Positive kernels for the spin-1 chain with Ising couplings 1/r³ and a transverse field

Each site n ∈ ℤ has a spin Sₙ of length 1 (ħ = 1), and

H = Σₙ Σᵣ J(r) SˣₙSˣₙ₊ᵣ + Σₙ [−1.5 Sᶻₙ],

with J(r) = 1/r³ for every r ≥ 1. Bound the ground-state energy per site, e, with no cut-off on the range.

Bounds are rounded outwards (lower ones down, upper ones up), and each term of a lower bound is rounded down. Gaps and percentages come from the printed numbers.

For a block of ℓ adjacent spins with total spin T, let Q(ℓ) = (Tˣ)² ≥ 0. Summed over positions, it holds each pair at distance r < ℓ with weight 2(ℓ − r), and each (Sˣₙ)² with weight ℓ. Since J = 1, 1/8, 1/27, 1/64, 1/125, 1/216, … is convex, the numbers a(ℓ) = [J(ℓ − 1) − 2J(ℓ) + J(ℓ + 1)]/2 are positive: a(4) ≈ 0.00689, a(5) ≈ 0.00213, a(6) ≈ 0.000828, a(7) ≈ 0.000376, …. Per site, the sum of a(ℓ)Q(ℓ) over ℓ ≥ 4 is ½G(0) (Sˣₙ)² + Σᵣ G(r) SˣₙSˣₙ₊ᵣ, where G equals J for r ≥ 3 and continues inwards along a straight line, G(2) = 101/1728, G(1) = 23/288 and G(0) = 175/1728. G is called a positive kernel because this operator is nonnegative.

Taking that operator out of H leaves J − G = 265/288 at r = 1 and 115/1728 at r = 2, the short-range terms, and the self-energy −(175/3456) (Sˣₙ)². This is the sum of the translates of

K = (265/576) (Sˣ₁Sˣ₂ + Sˣ₂Sˣ₃) + (115/1728) Sˣ₁Sˣ₃ − (1/2) (Sᶻ₁ + Sᶻ₂ + Sᶻ₃) − (175/10368) [(Sˣ₁)² + (Sˣ₂)² + (Sˣ₃)²],

and so at least K's lowest level per site. The sectors of K begin at −1.65122 for even parity of the number of steps down from all spins up and −1.470 for odd. So e ≥ −1.6513.

A matrix-product state of bond dimension 24, with blocks of over 49 spins bounded piecewise by Cauchy–Schwarz, gives e ≤ −1.5926. It has ⟨Q(4)⟩ = 1.32, ⟨Q(5)⟩ = 1.62, ⟨Q(6)⟩ = 1.88, ⟨Q(7)⟩ = 2.16 and ⟨Q(12)⟩ = 3.53. Its Σ a(ℓ)⟨Q(ℓ)⟩ over 4 ≤ ℓ ≤ 49 is 0.0163, which is 28% of the gap from −1.5926 down to −1.6513.

Using only blocks with ℓ ≥ 6 gives G(0), …, G(4) ≈ 0.0249, 0.0215, 0.0181, 0.0147, 0.01137, so J − G ≈ 0.9785, 0.1069, 0.0223, 0.0043. Sharing each remaining term unevenly among its copies on five spins gives

K = 0.2 Sˣ₁Sˣ₂ + 0.32 Sˣ₂Sˣ₃ + 0.2985 Sˣ₃Sˣ₄ + 0.16 Sˣ₄Sˣ₅ + 0.06 Sˣ₁Sˣ₃ + 0.0069 Sˣ₂Sˣ₄ + 0.04 Sˣ₃Sˣ₅ + 0.0223 Sˣ₂Sˣ₅ + 0.0043 Sˣ₁Sˣ₅ − 0.02 Sᶻ₁ − 0.58 Sᶻ₂ − 0.4 Sᶻ₃ − 0.48 Sᶻ₄ − 0.02 Sᶻ₅ + 0.04 (Sˣ₁)² − 0.06 (Sˣ₂)² + 0.0076 (Sˣ₃)² − 0.02 (Sˣ₄)² + 0.02 (Sˣ₅)².

The sectors of K begin at −1.60051 for even parity and −1.589 for odd. So e ≥ −1.6006 − 0.0002 (rounding of the couplings) = −1.6008.

Below, couplings that fit in a cluster are bounded by minimizing over density matrices with equal left and right marginals. The longer ones are each set to their least value, −J(r), or absorbed in a kernel that equals J at those distances. It is the straight line, or an optimized one that may hold any squares of weighted sums of 25 adjacent spins. A gap is the distance to −1.5926 as a fraction of |e| ≈ 1.5926.

spins | ΣJ beyond the cluster | bond by bond | gap | straight line | gap | optimized | gap | its time
3 | 0.077 | −1.676 | 5.2% | −1.624 | 2.0% | −1.618 | 1.6% | 0.05 s
4 | 0.040 | −1.644 | 3.2% | −1.608 | 0.97% | −1.606 | 0.84% | 0.08 s
5 | 0.024 | −1.619 | 1.7% | −1.5994 | 0.43% | −1.5977 | 0.32% | 2 s

Altogether −1.5977 ≤ e ≤ −1.5926. The lower bound comes from the table's optimized entry for five spins, by a separate certificate that is not printed. On five spins the optimized kernel leaves a gap of 0.0051, 5.2 times smaller than the 0.0264 from bounding far bonds one by one. The kernels there, and the uncertified means of SˣₙSˣₙ₊ᵣ, are:

r | J | straight-line G | optimized G | mean with the optimized G | in the trial state
0 | – | 0.0249 | 0.0144 | – | –
1 | 1.0 | 0.0215 | 0.0086 | −0.251 | −0.229
2 | 0.13 | 0.0181 | 0.0060 | 0.158 | 0.108
3 | 0.037 | 0.0147 | 0.0051 | −0.158 | −0.061
4 | 0.016 | 0.0114 | 0.0056 | 0.251 | 0.034